# Squares built from the electrons' equations of motion: the π electrons of triplet meta-xylylene with its C8–H16 bond stretched to 1.60 Å

Triplet meta-xylylene (C₈H₈, SMILES [CH2]c1cccc([CH2])c1, with its heavy atoms numbered from the left), with its C8–H16 bond stretched from 1.08 to 1.60 Å. Bond lengths in Å: C2–C3, C5–C6 1.43; C3–C4, C4–C5 1.38; C6–C8, C2–C8 1.41. We keep 8 electrons in 8 atom-centred combinations of ROHF/6-31G orbitals of the triplet, and freeze the other 48. They are 1 = p(C1), 2 = p(C2), 3 = p(C3), 4 = p(C4), 5 = p(C5), 6 = p(C6), 7 = p(C7), 8 = p(C8). Only the Coulomb integrals (pp|qq) are kept, and the mean field of the others is included in h. Off-diagonal elements of h that are smaller than 20 millihartree are dropped.

H = Σ h_pq E_pq + ½ Σ (pq|rs) (E_pq E_rs − δ_qr E_ps), where E_pq = a†_p↑ a_q↑ + a†_p↓ a_q↓. It is defined by these rounded integrals, in units of 5 millihartree, with h_pq = h_qp and (pq|rs) = (qp|rs) = (rs|pq). Any others are zero.
h11 = −319, h22 = −412, h33 = −386, h44 = −377, h55 = −386, h66 = −412, h77 = −319, h88 = −402, h12 = −28, h23 = −27, h28 = −28, h34 = −29, h45 = −29, h56 = −27, h67 = −28, h68 = −28
(11|11) = 116, (11|22) = 64, (11|33) = 40, (11|44) = 27, (11|55) = 24, (11|66) = 27, (11|77) = 21, (11|88) = 40, (22|22) = 130, (22|33) = 64, (22|44) = 41, (22|55) = 36, (22|66) = 41, (22|77) = 27, (22|88) = 65, (33|33) = 123, (33|44) = 65, (33|55) = 41, (33|66) = 36, (33|77) = 24, (33|88) = 41, (44|44) = 126, (44|55) = 65, (44|66) = 41, (44|77) = 27, (44|88) = 36, (55|55) = 123, (55|66) = 64, (55|77) = 40, (55|88) = 41, (66|66) = 130, (66|77) = 64, (66|88) = 65, (77|77) = 116, (77|88) = 40, (88|88) = 124

Proved bounds are rounded outwards, and the gaps between them come from the printed numbers. Means, estimates and other approximate numbers below are rounded one at a time, so a list of them can miss its exact total in the last digit, and one that shows as zero may just be small. The bounds and gains that are used to compare choices come from unrounded coefficients, so a proof with rounded ones can differ from them. Choices that are combined are tuned again together, so their gains do not simply add.

The aim is to bound the lowest energy E of 8 electrons from below, with one pair of squares for each spin orbital. Write a1 = a_1↑, s1↓ = 2 a†_1↓ a_1↓ − 1, z1 = E_11 − 1, T12 = E_12 + E_21 and |A|² = A†A. In these terms,
H = −1806 − 18 z1 − 9 z2 − 13.5 z3 − 12 z4 − 13.5 z5 − 9 z6 − 18 z7 − 12 z8 − 28 T12 − 27 T23 − 28 T28 − 29 T34 − 29 T45 − 27 T56 − 28 T67 − 28 T68 + 58 z1² + 65 z2² + 61.5 z3² + 63 z4² + 61.5 z5² + 65 z6² + 58 z7² + 62 z8² + 64 z1 z2 + 40 z1 z3 + 27 z1 z4 + 24 z1 z5 + 27 z1 z6 + 21 z1 z7 + 40 z1 z8 + 64 z2 z3 + 41 z2 z4 + 36 z2 z5 + 41 z2 z6 + 27 z2 z7 + 65 z2 z8 + 65 z3 z4 + 41 z3 z5 + 36 z3 z6 + 24 z3 z7 + 41 z3 z8 + 65 z4 z5 + 41 z4 z6 + 27 z4 z7 + 36 z4 z8 + 64 z5 z6 + 40 z5 z7 + 41 z5 z8 + 64 z6 z7 + 65 z6 z8 + 40 z7 z8

## A trial state

For an upper bound use a Gutzwiller state ψ. Start from the determinant with these molecular orbitals, given as unnormalized combinations of orbitals 1 to 8:
two electrons in each of (50, 49, 27, 1, −9, 2, −4, 31), (−4, 2, −9, 1, 27, 49, 50, 31) and (−7, 1, 38, 50, 38, 1, −7, −11)
one up electron in each of (50, −8, −29, 2, 27, 0, 6, −34) and (6, 0, 27, 2, −29, −8, 50, −34)
Expand it in occupations of the original orbitals, and multiply each term by g_p for every doubly occupied p, with g = (0.45, 0.8, 0.6, 0.7, 0.6, 0.8, 0.45, 0.6).
Summing exactly over its determinants gives, after rounding,
⟨z⟩ ≈ (0.04, −0.04, 0.01, −0.02, 0.01, −0.04, 0.04, −0.01), with the variances (0.20, 0.37, 0.31, 0.35, 0.31, 0.37, 0.20, 0.30)
⟨T12⟩ ≈ 1.19, ⟨T23⟩ ≈ 0.90, ⟨T28⟩ ≈ 1.03, ⟨T34⟩ ≈ 1.27, ⟨T45⟩ ≈ 1.27, ⟨T56⟩ ≈ 0.90, ⟨T67⟩ ≈ 1.19, ⟨T68⟩ ≈ 1.03
and E ≤ −1972.03.

## The squares

The commutator [a_p, H] is a sum of hops h_pq a_q, plus a_p times the potential of the other electrons. Take an operator of that form, with adjustable coefficients:
B_p = (φ_p + Δ_p s_p↓) a_p + Σ f_pq a_q, with φ_p = v_p + Σ Λ_pq z_q, and both sums over q ≠ p.
If B_p were exactly [a_p, H − μN], and removing an electron from p and adding one to it each cost a sharp energy w, measured from the chemical potential μ, then w a_p + B_p and w a_p† − B_p† would both annihilate the ground state. Scaling w and B_p together only changes the weight of their squares, so our w needn't be that energy. So let G_p be (|w a_p + B_p|² + |w a_p† − B_p†|²)/4w, plus the same with the spins exchanged. Its terms with six fermion operators cancel, and expanding gives
G_p = w/2 + ½ Σ f_pq (1 − Λ_pq/2w) T_pq + Δ_p (2 z_p² − 1) + (1 + Δ_p/w) φ_p z_p + (Σ f_pq² + Δ_p² + φ_p²)/2w ≥ 0.
We allow an f_pq only where h_pq isn't zero. Then f_pq + f_qp ≈ 2 h_pq would pay for a whole hop, though it is usually best to pay for only part. Each Δ_p takes 2 Δ_p z_p² out of the repulsion, and the constant is least when w² ≈ Σ f_pq² + Δ_p² + v_p². Whatever hopping is left over can still be bounded by filling levels, and whatever repulsion is left over can be dropped, so long as it stays positive.

## Using only each orbital's own repulsion

Begin with every Λ = 0. For charges that add up to zero, the repulsion is at least about 20.9 Σ z², so equal Δ could be at most about 10.5. Tuning all the coefficients numerically, and keeping the best of five attempts after rounding, gives
w1 = 20.6, B1 = (−1.8 + 16.7 s1↓) a1 − 12.1 a2
w2 = 41.3, B2 = (2.3 + 9.6 s2↓) a2 − 24.3 a1 − 21.7 a3 − 23.4 a8
w3 = 20.1, B3 = (−0.2 + 10.5 s3↓) a3 − 10.6 a2 − 13.5 a4
w4 = 34.4, B4 = (0.7 + 10.7 s4↓) a4 − 23.1 a3 − 23.1 a5
w5 = 20.1, B5 = (−0.2 + 10.5 s5↓) a5 − 13.5 a4 − 10.6 a6
w6 = 41.3, B6 = (2.3 + 9.6 s6↓) a6 − 21.7 a5 − 24.3 a7 − 23.4 a8
w7 = 20.6, B7 = (−1.8 + 16.7 s7↓) a7 − 12.1 a6
w8 = 18.8, B8 = (0.1 + 11.2 s8↓) a8 − 10.7 a2 − 10.7 a6

Expanded and rounded, without the terms that round to zero, these give
G1 ≈ 4 − 3.3 z1 − 6.1 T12 + 33.4 z1²
G2 ≈ 31.7 + 2.8 z2 − 12.2 T12 − 10.9 T23 − 11.7 T28 + 19.2 z2²
G3 ≈ 9.6 − 0.3 z3 − 5.3 T23 − 6.8 T34 + 21 z3²
G4 ≈ 23.7 + 0.9 z4 − 11.6 T34 − 11.6 T45 + 21.4 z4²
G5 ≈ 9.6 − 0.3 z5 − 6.8 T45 − 5.3 T56 + 21 z5²
G6 ≈ 31.7 + 2.8 z6 − 10.9 T56 − 12.2 T67 − 11.7 T68 + 19.2 z6²
G7 ≈ 4 − 3.3 z7 − 6.1 T67 + 33.4 z7²
G8 ≈ 7.6 + 0.2 z8 − 5.4 T28 − 5.4 T68 + 22.4 z8²

What the unrounded G leave is
H − Σ G ≈ −1928 − 14.7 z1 − 11.8 z2 − 13.2 z3 − 12.9 z4 − 13.2 z5 − 11.8 z6 − 14.7 z7 − 12.2 z8 − 9.8 T12 − 10.9 T23 − 11 T28 − 10.7 T34 − 10.7 T45 − 10.9 T56 − 9.8 T67 − 11 T68 + 24.6 z1² + 45.8 z2² + 40.5 z3² + 41.6 z4² + 40.5 z5² + 45.8 z6² + 24.6 z7² + 39.6 z8² + 64 z1 z2 + 40 z1 z3 + 27 z1 z4 + 24 z1 z5 + 27 z1 z6 + 21 z1 z7 + 40 z1 z8 + 64 z2 z3 + 41 z2 z4 + 36 z2 z5 + 41 z2 z6 + 27 z2 z7 + 65 z2 z8 + 65 z3 z4 + 41 z3 z5 + 36 z3 z6 + 24 z3 z7 + 41 z3 z8 + 65 z4 z5 + 41 z4 z6 + 27 z4 z7 + 36 z4 z8 + 64 z5 z6 + 40 z5 z7 + 41 z5 z8 + 64 z6 z7 + 65 z6 z8 + 40 z7 z8
Exact elimination shows that its quadratic part W(z), before rounding, is nonnegative for charges that add up to zero, so we can drop the square W(z − m), with the tuned centre m = (0.05, −0.04, 0.01, −0.02, 0.01, −0.04, 0.04, −0.01), which has the same sum as z. With the unrounded coefficients, that leaves a constant of at least −1811.4 and a matrix of terms in the E_pq whose eigenvalues, rounded down, are −37.52, −28.97, −26.47, −15.3, −15.12, −2.6, 0.32 and 9. Filling the lowest gives E ≥ −1811.4 − 2·37.52 − 2·28.97 − 2·26.47 − 2·15.3 = −2027.92.

The lower bound is at most 55.89 below the upper bound. Evaluating each nonnegative part in ψ shows where that slack lies.

| part | slack |
| --- | --- |
| G1 | 3.52 |
| G2 | 2.55 |
| G3 | 2.87 |
| G4 | 1.95 |
| G5 | 2.87 |
| G6 | 2.55 |
| G7 | 3.52 |
| G8 | 3.30 |
| the dropped square W(z − m) | 25.53 |
| the one-electron part, above its minimum | 7.24 |
| rounding of the total and of the rows above | −0.01 |

## Adding the other orbitals' charges

The Δ are limited by the patterns of charges on which W nearly vanishes, and it is smallest on about (1.0, −0.8, 0.2, 0.0, −0.2, 0.8, −1.0, 0.0). These squares make each charge fluctuate, but say nothing about how different charges are correlated, so the bound acts as if they fluctuated together in the cheapest way. A term Λ_pq lets G_p limit the covariance of z_p and z_q, so it should help most where the covariance that the bound assumes is furthest from that in ψ. The table has the ten pairs with the largest (pp|qq) + |h_pq|, and we try no others. The last column is the gain from allowing that pair's two Λ (computed, allowing several squares for each orbital, and not proved).

| pair | covariance that the bound assumes | in ψ | gain |
| --- | --- | --- | --- |
| 1–2 | −0.15 | −0.13 | 0.39 |
| 2–3 | −0.29 | −0.08 | 1.99 |
| 2–4 | 0.34 | −0.01 | 2.19 |
| 2–6 | 0.28 | −0.01 | 1.20 |
| 2–8 | −0.26 | −0.11 | 1.54 |
| 3–4 | −0.29 | −0.15 | 2.59 |
| 4–5 | −0.29 | −0.15 | 2.59 |
| 5–6 | −0.29 | −0.08 | 1.99 |
| 6–7 | −0.15 | −0.13 | 0.39 |
| 6–8 | −0.26 | −0.11 | 1.54 |

A pair can help with others though not alone, so we start from all those in the table, and leave out each in turn, smallest gain first, if 90% of their combined gain remains. With several squares still allowed, all the pairs in the table would together gain about 13.95, and 2–3, 2–4, 2–6, 2–8, 3–4, 4–5, 5–6, 6–7 and 6–8 alone give 12.84 of that. Tuning again as before, with just one G for each orbital, gives
w1 = 12.1, B1 = (−1.1 + 9.6 s1↓) a1 − 7.3 a2
w2 = 64.8, B2 = (3.9 + 17 s2↓ + 9.1 z3 + 0.9 z4 + 1.1 z6 + 10 z8) a2 − 39.1 a1 − 31 a3 − 33.7 a8
w3 = 32.7, B3 = (−0.1 + 18.8 s3↓ + 3.6 z2 + 7.8 z4) a3 − 15.9 a2 − 19.4 a4
w4 = 56.4, B4 = (1.2 + 19.9 s4↓ + 1.1 z2 + 9 z3 + 4 z5) a4 − 34.9 a3 − 36.4 a5
w5 = 30.1, B5 = (0.2 + 17.9 s5↓ + 9.8 z4 + 7.7 z6) a5 − 17 a4 − 13.4 a6
w6 = 67.5, B6 = (3.8 + 19.3 s6↓ + 2.6 z2 + 3.4 z5 + 8.4 z7 + 10.3 z8) a6 − 33.3 a5 − 38.6 a7 − 34.6 a8
w7 = 19.6, B7 = (−1.7 + 15.8 s7↓ + 3.6 z6) a7 − 10.9 a6
w8 = 29.8, B8 = (0.8 + 19.1 s8↓ + 4.6 z2 + 5.6 z6) a8 − 15.5 a2 − 15 a6

Expanded and rounded, without the terms that round to zero, these give
G1 ≈ 2.5 − 2 z1 − 3.7 T12 + 19.2 z1²
G2 ≈ 45.7 + 4.9 z2 + 0.5 z3 + 0.1 z4 + 0.1 z6 + 0.6 z8 − 19.6 T12 − 14.4 T23 − 15.5 T28 + 34 z2² + 0.6 z3² + 0.8 z8² + 11.5 z2 z3 + 1.1 z2 z4 + 1.4 z2 z6 + 12.6 z2 z8 + 0.1 z3 z4 + 0.2 z3 z6 + 1.4 z3 z8 + 0.1 z4 z8 + 0.2 z6 z8
G3 ≈ 12.6 − 0.2 z3 − 7.5 T23 − 8.5 T34 + 0.2 z2² + 37.6 z3² + 0.9 z4² + 5.7 z2 z3 + 0.9 z2 z4 + 12.3 z3 z4
G4 ≈ 34.4 + 0.2 z3 + 1.6 z4 + 0.1 z5 − 16.1 T34 − 17.6 T45 + 0.7 z3² + 39.8 z4² + 0.1 z5² + 0.2 z2 z3 + 1.5 z2 z4 + 0.1 z2 z5 + 12.2 z3 z4 + 0.6 z3 z5 + 5.4 z4 z5
G5 ≈ 10.3 + 0.1 z4 + 0.3 z5 + 0.1 z6 − 7.1 T45 − 5.8 T56 + 1.6 z4² + 35.8 z5² + z6² + 15.6 z4 z5 + 2.5 z4 z6 + 12.3 z5 z6
G6 ≈ 45.4 + 0.1 z2 + 0.2 z5 + 4.9 z6 + 0.5 z7 + 0.6 z8 − 16.2 T56 − 18.1 T67 − 16 T68 + 0.1 z2² + 0.1 z5² + 38.6 z6² + 0.5 z7² + 0.8 z8² + 0.1 z2 z5 + 3.3 z2 z6 + 0.3 z2 z7 + 0.4 z2 z8 + 4.4 z5 z6 + 0.4 z5 z7 + 0.5 z5 z8 + 10.8 z6 z7 + 13.2 z6 z8 + 1.3 z7 z8
G7 ≈ 3.5 − 0.3 z6 − 3.1 z7 − 4.9 T67 + 0.3 z6² + 31.6 z7² + 6.5 z6 z7
G8 ≈ 9.7 + 0.1 z2 + 0.2 z6 + 1.3 z8 − 7.2 T28 − 6.8 T68 + 0.4 z2² + 0.5 z6² + 38.2 z8² + 0.9 z2 z6 + 7.5 z2 z8 + 9.2 z6 z8

What the unrounded G leave is
H − Σ G ≈ −1970.1 − 16 z1 − 14.2 z2 − 14.1 z3 − 13.7 z4 − 14.1 z5 − 13.8 z6 − 15.4 z7 − 14.5 z8 − 4.8 T12 − 5.1 T23 − 5.3 T28 − 4.4 T34 − 4.3 T45 − 4.9 T56 − 5 T67 − 5.2 T68 + 38.8 z1² + 30.4 z2² + 22.5 z3² + 20.7 z4² + 25.5 z5² + 24.5 z6² + 25.9 z7² + 22.2 z8² + 64 z1 z2 + 40 z1 z3 + 27 z1 z4 + 24 z1 z5 + 27 z1 z6 + 21 z1 z7 + 40 z1 z8 + 46.7 z2 z3 + 37.5 z2 z4 + 35.8 z2 z5 + 35.4 z2 z6 + 26.7 z2 z7 + 44.4 z2 z8 + 40.4 z3 z4 + 40.4 z3 z5 + 35.8 z3 z6 + 24 z3 z7 + 39.6 z3 z8 + 44 z4 z5 + 38.5 z4 z6 + 27 z4 z7 + 35.9 z4 z8 + 47.3 z5 z6 + 39.6 z5 z7 + 40.5 z5 z8 + 46.7 z6 z7 + 42.4 z6 z8 + 38.7 z7 z8
Exact elimination shows that its quadratic part W(z), before rounding, is nonnegative for charges that add up to zero, so we can drop the square W(z − m), with the tuned centre m = (0.06, −0.05, 0, −0.02, 0.01, −0.05, 0.05, 0), which has the same sum as z. With the unrounded coefficients, that leaves a constant of at least −1850.99 and a matrix of terms in the E_pq whose eigenvalues, rounded down, are −25.51, −21.76, −20.04, −15.23, −15.1, −9.86, −7.76 and −3.92. Filling the lowest gives E ≥ −1850.99 − 2·25.51 − 2·21.76 − 2·20.04 − 2·15.23 = −2016.07.

The lower bound is at most 44.04 below the upper bound. Evaluating each nonnegative part in ψ shows where that slack lies.

| part | slack |
| --- | --- |
| G1 | 2.02 |
| G2 | 4.13 |
| G3 | 4.90 |
| G4 | 3.45 |
| G5 | 4.81 |
| G6 | 4.20 |
| G7 | 3.20 |
| G8 | 5.29 |
| the dropped square W(z − m) | 8.64 |
| the one-electron part, above its minimum | 3.38 |
| rounding of the total and of the rows above | 0.02 |

## Result

So −2016.07 ≤ E ≤ −1972.03 is proved for this Hamiltonian. The window is 44.04 wide (about 220 millihartree). Diagonalizing in floating point gives E ≈ −1976.63, which isn't part of the proof.